The saturation field of a spin-(1, ½, ½) Heisenberg strip with three sites and three triangles per cell

Each cell n ∈ ℤ has spins aₙ, bₙ and cₙ of lengths 1, ½ and ½ (ħ = 1), and

H = H₀ − h Sᶻ_total, with H₀ = Σₙ [0.5 (aₙ·bₙ + aₙ·aₙ₊₁) + aₙ·cₙ + cₙ·aₙ₊₁ + bₙ·cₙ + cₙ·bₙ₊₁].

Bracket h_sat, the least h at which the polarized state is a ground state.

Upper bounds are rounded up, after adding a tiny safety margin.

The polarized state has ⟨H₀⟩ = 0.5 × 1/2 + 2 × 1/2 + 0.5 × 1 + 2 × 1/4 = 2.25 per cell. A magnon (one spin lowered by a step) of momentum k costs an eigenvalue of h + T, where the Hermitian matrix T has

T_aa = −2.25 + cos k, T_bb = −1.5, T_cc = −3, T_ab = 0.25√2, T_ac = 0.5√2 (1 + e^(−ik)), T_bc = 0.5 (1 + e^(−ik)).

With u = cos k, det(h + T) = h³ + uh² − 6.75h² − 6uh + 13h − 0.5u² + 7.125u − 6.625. This is h(h − 4)(h − 1.75) at k = 0 and (h − 3)(h² − 4.75h + 4.75) at k = π. Over all k, the largest root in h occurs at k = 0. Below it a magnon lowers the energy, so h_sat ≥ h₁ = 4, where det(h + T) = −0.5(u − 1)(u + 2.75).

For each spin let ν = s − Sᶻ and β = S⁺/√(2s). Then, summing the quadratic form over sites, H = const + β†(h + T)β + V, with

V = Σₙ [0.5 [ν(aₙ)ν(bₙ) + ν(aₙ)ν(aₙ₊₁)] + ν(aₙ)ν(cₙ) + ν(cₙ)ν(aₙ₊₁) + ν(bₙ)ν(cₙ) + ν(cₙ)ν(bₙ₊₁) + (h − 2.25) ν(aₙ)(ν(aₙ) − 1)/2].

At h = 4, with |A|² = A†A, β†(h + T)β = Σₙ [(1/4) |a⁺ₙ + b⁺ₙ + 2c⁺ₙ + a⁺ₙ₊₁ + b⁺ₙ₊₁|² + (1/24) |2b⁺ₙ − 3a⁺ₙ₊₁ + 2b⁺ₙ₊₁ + 2b⁺ₙ₊₂|² + (7/12) |b⁺ₙ − b⁺ₙ₊₁|² + (1/6) |b⁺ₙ − b⁺ₙ₊₂|²]. Every part is nonnegative at h₁, so h_sat = h₁ exactly.

For comparison, H is the sum of the translates of

K = (1/4) (a₁·b₁ + a₂·b₂) + a₁·c₁ + c₁·a₂ + (1/2) a₁·a₂ + b₁·c₁ + c₁·b₂ − h[(1/2) (aᶻ₁ + aᶻ₂ + bᶻ₁ + bᶻ₂) + cᶻ₁],

whose polarized state lies below all its states with 1, 2, 3 and 4 magnons beyond h ≈ 4.00000, 3.128, 2.502 and 2.053 respectively (no larger number needs more than the highest of these), so h_sat ≤ 4.00001.

With coupling g on aₙ·cₙ + cₙ·aₙ₊₁ + bₙ·cₙ + cₙ·bₙ₊₁, the cluster a₁…a₃ confirms each h₁ as h_sat to 0.00001:

g | h₁ | reached at
−1 | (3 + √57)/8 ≈ 1.3187 | k = π
0.25 | (13 + √57)/8 ≈ 2.5687 | k = π
0.5 | (15 + √57)/8 ≈ 2.8187 | k = π
1.5 | 6 | k = 0
2 | 8 | k = 0
3 | 12 | k = 0